Bound states of a network with eight attractive vertices and four leads

The wires are AB, AC, BD, CE, EF, EG, FH, FI, GN, IJ, IK, JM, KL, KN, LN of length 1. Half-infinite leads start at B, G, L and N. A continuous ψ has the energy ∫ψ′² + Σαψ(vertex)², with α = −3 at A and E; α = −2 at B, G, H, I, J and N; α = 0 at D, F, K, L and M; α = 2 at C. Count the levels λ = −κ² below the continuum, and bound them.

Bounds on λ and κ are rounded outwards (lower ones down, upper ones up), and for the supersolution κ coth κℓ is rounded down and κ/sinh κℓ up. Percentages and factors come from the printed bounds, and are rounded up.

For given vertex values, named after the vertices, the least energy is approached with ψ linear on the wires and nearly constant on the leads:

−A² + 4C² + D² + 3F² − H² + I² + 3K² + 2L² + M² + N² − 2AB − 2AC − 2BD − 2CE − 2EF − 2EG − 2FH − 2FI − 2GN − 2IJ − 2IK − 2JM − 2KL − 2KN − 2LN
= (D − B)² − (B + A)² − (H + F)² + (M − J)² − (J + I)² + 4(C − A/4 − E/4)² − (1/4)(A + E)² + 4(F − E/4 − I/4)² − (1/4)(E + 4G + I)² + 4(G + I/4 − N/4)² + (7/4)(I − 4K/7 + N/7)² + (17/7)(K − 7L/17 − 6N/17)² + (27/17)(L − 23N/27)² − (20/27)N².

With six negative squares, there are exactly six negative levels.

Cutting every wire at its midpoint lowers all levels, and forcing ψ = 0 at a vertex's neighbours raises the lowest. Either way, each attractive vertex is left at the centre of a star, whose κ solves one equation.

vertex | cut star | pinned star
A | κ[2 tanh(κ/2)] = 3, κ ≤ 1.981 | κ[2 coth(κ)] = 3, κ ≥ 1.28
B, G | κ[1 + 2 tanh(κ/2)] = 2, κ ≤ 1.028 | unbound: Σ1/ℓ = 2 ≥ 2
E | κ[3 tanh(κ/2)] = 3, κ ≤ 1.544 | unbound: Σ1/ℓ = 3 ≥ 3
H | κ[tanh(κ/2)] = 2, κ ≤ 2.4 | κ[coth(κ)] = 2, κ ≥ 1.91
I | κ[3 tanh(κ/2)] = 2, κ ≤ 1.223 | unbound: Σ1/ℓ = 3 ≥ 2
J | κ[2 tanh(κ/2)] = 2, κ ≤ 1.544 | unbound: Σ1/ℓ = 2 ≥ 2
N | κ[1 + 3 tanh(κ/2)] = 2, κ ≤ 0.889 | unbound: Σ1/ℓ = 3 ≥ 2

So −5.76 ≤ λ₁ ≤ −3.64.

For given vertex values, the least energy plus κ²∫ψ² is a quadratic form. Its matrix Q has the diagonal α + κ×(leads) + Σκ coth κℓ and the off-diagonals −κ/sinh κℓ. At κ = 1.98, (κ coth κℓ, κ/sinh κℓ) is (2.056, 0.558) for ℓ = 1. Rounded down and applied to (2, 1, 1, 1, 1, 2, 1, 20, 1, 1, 1, 1, 1, 1), Q gives

A: 1.112×2 − 0.558×(1 + 1) = 1.108
B: 4.092×1 − 0.558×(2 + 1) = 2.418
C: 6.112×1 − 0.558×(2 + 1) = 4.438
D: 2.056×1 − 0.558×1 = 1.498
E: 3.168×1 − 0.558×(1 + 2 + 1) = 0.936
F: 6.168×2 − 0.558×(1 + 20 + 1) = 0.06
G: 4.092×1 − 0.558×(1 + 1) = 2.976
H: 0.056×20 − 0.558×2 = 0.004
I: 4.168×1 − 0.558×(2 + 1 + 1) = 1.936
J: 2.112×1 − 0.558×(1 + 1) = 0.996
K: 6.168×1 − 0.558×(1 + 1 + 1) = 4.494
L: 6.092×1 − 0.558×(1 + 1) = 4.976
M: 2.056×1 − 0.558×1 = 1.498
N: 6.148×1 − 0.558×(1 + 1 + 1) = 4.474

Such a positive vector with no negative row (a supersolution) makes Q positive semidefinite, so λ₁ ≥ −3.9204. In general Q has one negative pivot for each level below −κ². Take the pivots from A to N.

At κ = 1.975 they are 1.11, 3.80, 5.80, 1.97, 3.10, 6.06, 3.98, 0.00096, 1.34, 1.87, 5.90, 6.03, 1.88, 5.93, and at 1.974 the negative one is I's −1593, so −3.9007 ≤ λ₁ ≤ −3.8966.
At κ = 1.492 they are 0.302, 1.14, 1.24, 0.365, 0.617, 4.14, 1.83, −0.480, 2.86, 1.13, 4.75, 4.69, 1.21, 3.93, and at 1.491 the negative ones are G's −92 and H's −0.39, so −2.2261 ≤ λ₂ ≤ −2.2230.
At κ = 1.151 they are −0.186, 5.48, 6.07, 1.24, 1.11, 3.63, 1.28, −0.787, 2.07, 0.498, 3.71, 3.79, 0.019, 0.583, and at 1.15 the negative ones are A's −0.19, H's −0.79 and N's −0.67, so −1.3249 ≤ λ₃ ≤ −1.3225.
At κ = 0.969 they are −0.410, 3.36, 5.43, 1.04, 0.744, 2.89, 0.226, −1.34, 1.55, 0.114, 1.42, 3.04, −15.9, 0.028, and at 0.968 the negative ones are A's −0.41, H's −1.4, M's −18 and N's −0.032, so −0.9390 ≤ λ₄ ≤ −0.9370.
At κ = 0.355 they are −0.917, 1.48, 4.39, 0.287, −0.176, 8.58, 2.43, −1.23, 0.913, −0.967, 3.22, 2.14, 1.63, 0.0015, and at 0.354 the negative ones are A's −0.92, E's −0.18, H's −1.2, J's −0.97 and N's −0.0027, so −0.12603 ≤ λ₅ ≤ −0.12531.
At κ = 0.119 they are −0.991, 1.13, 4.12, −0.063, 0.496, 1.01, −5.88, −1.31, 0.774, −1.28, 3.02, 1.80, 1.39, 0.0062, and at 0.118 the negative ones are A's −0.99, D's −0.065, G's −6.5, H's −1.3, J's −1.3 and N's −0.013, so −0.01417 ≤ λ₆ ≤ −0.01392.

Against those upper bounds, κ² of the deepest cut stars overstates the binding energies by at most 48%, 77%, 81%, a factor of 2.6, a factor of 12 and a factor of 76, and the supersolution, with κ set just above the numerical ground state's, overstates the first by at most 0.62%.

With R the inverse of the zero-energy form's matrix, changing one α by −1/Rᵥᵥ makes that form singular, and a level passes through zero.

vertex | α | Rᵥᵥ | the count becomes
A | −3 | −107/20 | 5 for α ≥ −301/107 ≈ −2.81
B | −2 | −127/20 | 5 for α ≥ −234/127 ≈ −1.84
C | 2 | 0 | 6 for every α
D | 0 | −107/20 | 5 for α ≥ 20/107 ≈ 0.187
E | −3 | −27/20 | 5 for α ≥ −61/27 ≈ −2.26
F | 0 | 1/4 | 7 for α < −4
G | −2 | 1/4 | 7 for α < −6
H | −2 | −3/4 | 5 for α ≥ −2/3
I | −2 | 13/20 | 7 for α < −46/13 ≈ −3.54
J | −2 | −7/20 | 5 for α ≥ 6/7 ≈ 0.857
K | 0 | −3/20 | 5 for α ≥ 20/3
L | 0 | −7/20 | 5 for α ≥ 20/7 ≈ 2.86
M | 0 | 13/20 | 7 for α < −20/13 ≈ −1.54
N | −2 | −27/20 | 5 for α ≥ −34/27 ≈ −1.26